Replacing the long-range repulsion in a 12-dot piece of the triangular lattice by a short-range lower bound

The dots, with one orbital each, lie on a triangular grid:

   1
 2   3   4   5   6
       7   8       9
        10  11  12

The 18 nearest-neighbour bonds are 1–2–3–4–5–6, 7–8, 10–11–12, 1–3, 3–7, 4–7, 4–8, 5–8, 6–9, 7–10, 8–10, 8–11 and 9–12. The Hamiltonian is H = −t Σ hᵢⱼ + U Σ nᵢ↑nᵢ↓ + Σ Vᵢⱼnᵢnⱼ, where hᵢⱼ = Σσ (c†ᵢσ cⱼσ + h.c.) hops along a bond. Here t = 1 and U = 12, so energies are in units of t. The last sum has each pair of dots once. At r spacings apart, Vᵢⱼ is 4/r rounded to 0.01.

E₀ is the lowest energy of this finite extended Hubbard model with three electrons. How much of the repulsion can a short-range model keep, while staying below it as an operator?

Bounds are rounded outwards (lower ones down, upper ones up), and the uniform repulsion W is rounded down. Errors come from the printed numbers.

Up to one-body terms the repulsion is ½Σᵢⱼ Vᵢⱼnᵢnⱼ, with Vᵢᵢ = U. Some of its rows are:
dot 1: 12.00, 4.00, 4.00, 2.31, 1.51, 1.11, 2.00, 1.51, 0.92, 1.33, 1.11, 0.92
dot 2: 4.00, 12.00, 4.00, 2.00, 1.33, 1.00, 2.31, 1.51, 0.87, 1.51, 1.15, 0.92
dot 3: 4.00, 4.00, 12.00, 4.00, 2.00, 1.33, 4.00, 2.31, 1.11, 2.00, 1.51, 1.15
dot 4: 2.31, 2.00, 4.00, 12.00, 4.00, 2.00, 4.00, 4.00, 1.51, 2.31, 2.00, 1.51
dot 5: 1.51, 1.33, 2.00, 4.00, 12.00, 4.00, 2.31, 4.00, 2.31, 2.00, 2.31, 2.00
dot 6: 1.11, 1.00, 1.33, 2.00, 4.00, 12.00, 1.51, 2.31, 4.00, 1.51, 2.00, 2.31

Put xᵢ = nᵢ − ρᵢ, with ρ = (0.35, 0.36, 0.25, 0.16, 0.14, 0.23, 0.19, 0.27, 0.4, 0.22, 0.18, 0.25) rounded from the density of H's numerical ground state, so that Σxᵢ = 0; all eigenvalues below are on such neutral vectors. If V − W is positive semidefinite on them, dropping ½x·(V − W)x can only lower the energy. This is Onsager's argument, and it leaves the repulsion W and a one-body potential. The simpler model's ground state, tried in the full H, also gives an upper bound. A uniform on-site W can be as large as V's least eigenvalue, 6.420, whose charge pattern is (0.08, 0.03, −0.25, −0.04, 0.31, −0.26, 0.41, −0.43, 0.25, −0.23, 0.44, −0.32). With W = 6.41, the dropped term's mean in H's numerical ground state is spread over V's eigenvectors as follows.

eigenvalue v | ⟨x²⟩ along it | ½(v − 6.41)⟨x²⟩
6.420 | 0.2261 | 0.001
6.691 | 0.2158 | 0.030
7.096 | 0.2199 | 0.075
7.228 | 0.2348 | 0.096
7.606 | 0.2732 | 0.163
7.990 | 0.3492 | 0.276
9.289 | 0.2194 | 0.316
9.488 | 0.2071 | 0.319
12.619 | 0.1295 | 0.402
14.166 | 0.0754 | 0.292
17.755 | 0.0382 | 0.217

A small semidefinite program then chooses, for each of three ranges, a W that is positive semidefinite on neutral vectors and makes that mean nearly least, and V − W ⪰ 0 is checked exactly after rounding. The longest-ranged W is not shown. The table has each entry where some W isn't 0.

dot or pair | V | W on-site | W up to one bond
1 | 12.00 | 7.88 | 10.03
2 | 12.00 | 7.89 | 9.92
3 | 12.00 | 6.67 | 9.31
4 | 12.00 | 6.50 | 8.46
5 | 12.00 | 6.25 | 9.11
6 | 12.00 | 6.73 | 9.39
7 | 12.00 | 5.47 | 8.43
8 | 12.00 | 6.82 | 8.36
9 | 12.00 | 6.77 | 9.23
10 | 12.00 | 7.97 | 9.33
11 | 12.00 | 5.15 | 9.11
12 | 12.00 | 6.94 | 9.06
1–2 | 4.00 | 0 | 2.19
1–3 | 4.00 | 0 | 1.89
2–3 | 4.00 | 0 | 1.85
3–4 | 4.00 | 0 | 1.24
3–7 | 4.00 | 0 | 1.25
4–5 | 4.00 | 0 | 1.30
4–7 | 4.00 | 0 | 1.05
4–8 | 4.00 | 0 | 0.98
5–6 | 4.00 | 0 | 1.64
5–8 | 4.00 | 0 | 1.20
6–9 | 4.00 | 0 | 1.58
7–8 | 4.00 | 0 | 1.00
7–10 | 4.00 | 0 | 1.20
8–10 | 4.00 | 0 | 1.14
8–11 | 4.00 | 0 | 1.33
9–12 | 4.00 | 0 | 1.45
10–11 | 4.00 | 0 | 1.55
11–12 | 4.00 | 0 | 1.47

Each interacting model's energy is certified by Cholesky factorization in every spin sector, in about 0.04 s. The best determinant found gives −2.181, which is 0.226 above the last row's upper bound. Errors are measured from that bound, as shares of this correlation energy.

W | largest eigenvalue of V − W | dropped term's mean in H's state | Σ⟨nᵢ↑nᵢ↓⟩ in the simpler model | E₀ ≥ | E₀ ≤ | lower bound's error
none (Hartree) | 17.76 | 9.202 | 0.20 | −13.207 | 0.477 | 4779%
uniform on-site | 11.35 | 2.187 | 0.04 | −4.963 | −1.836 | 1131%
on-site | 10.87 | 1.696 | 0.04 | −4.571 | −1.707 | 958%
up to one bond | 5.08 | 0.465 | 0.01 | −2.909 | −2.357 | 222%
up to two bonds | 1.80 | 0.142 | 0.01 | −2.552 | −2.403 | 64%
all of V | 0.00 | 0.000 | 0.01 | −2.408 | −2.407 | –

Cutting V off in the fluctuations x, while keeping the one-body potential, isn't safe. Taking U alone or U and the bonds' Vᵢⱼ as W leaves least eigenvalues of −5.58 and −6.30 in V − W, and gives energies of about 1.386 and −2.029, both above E₀.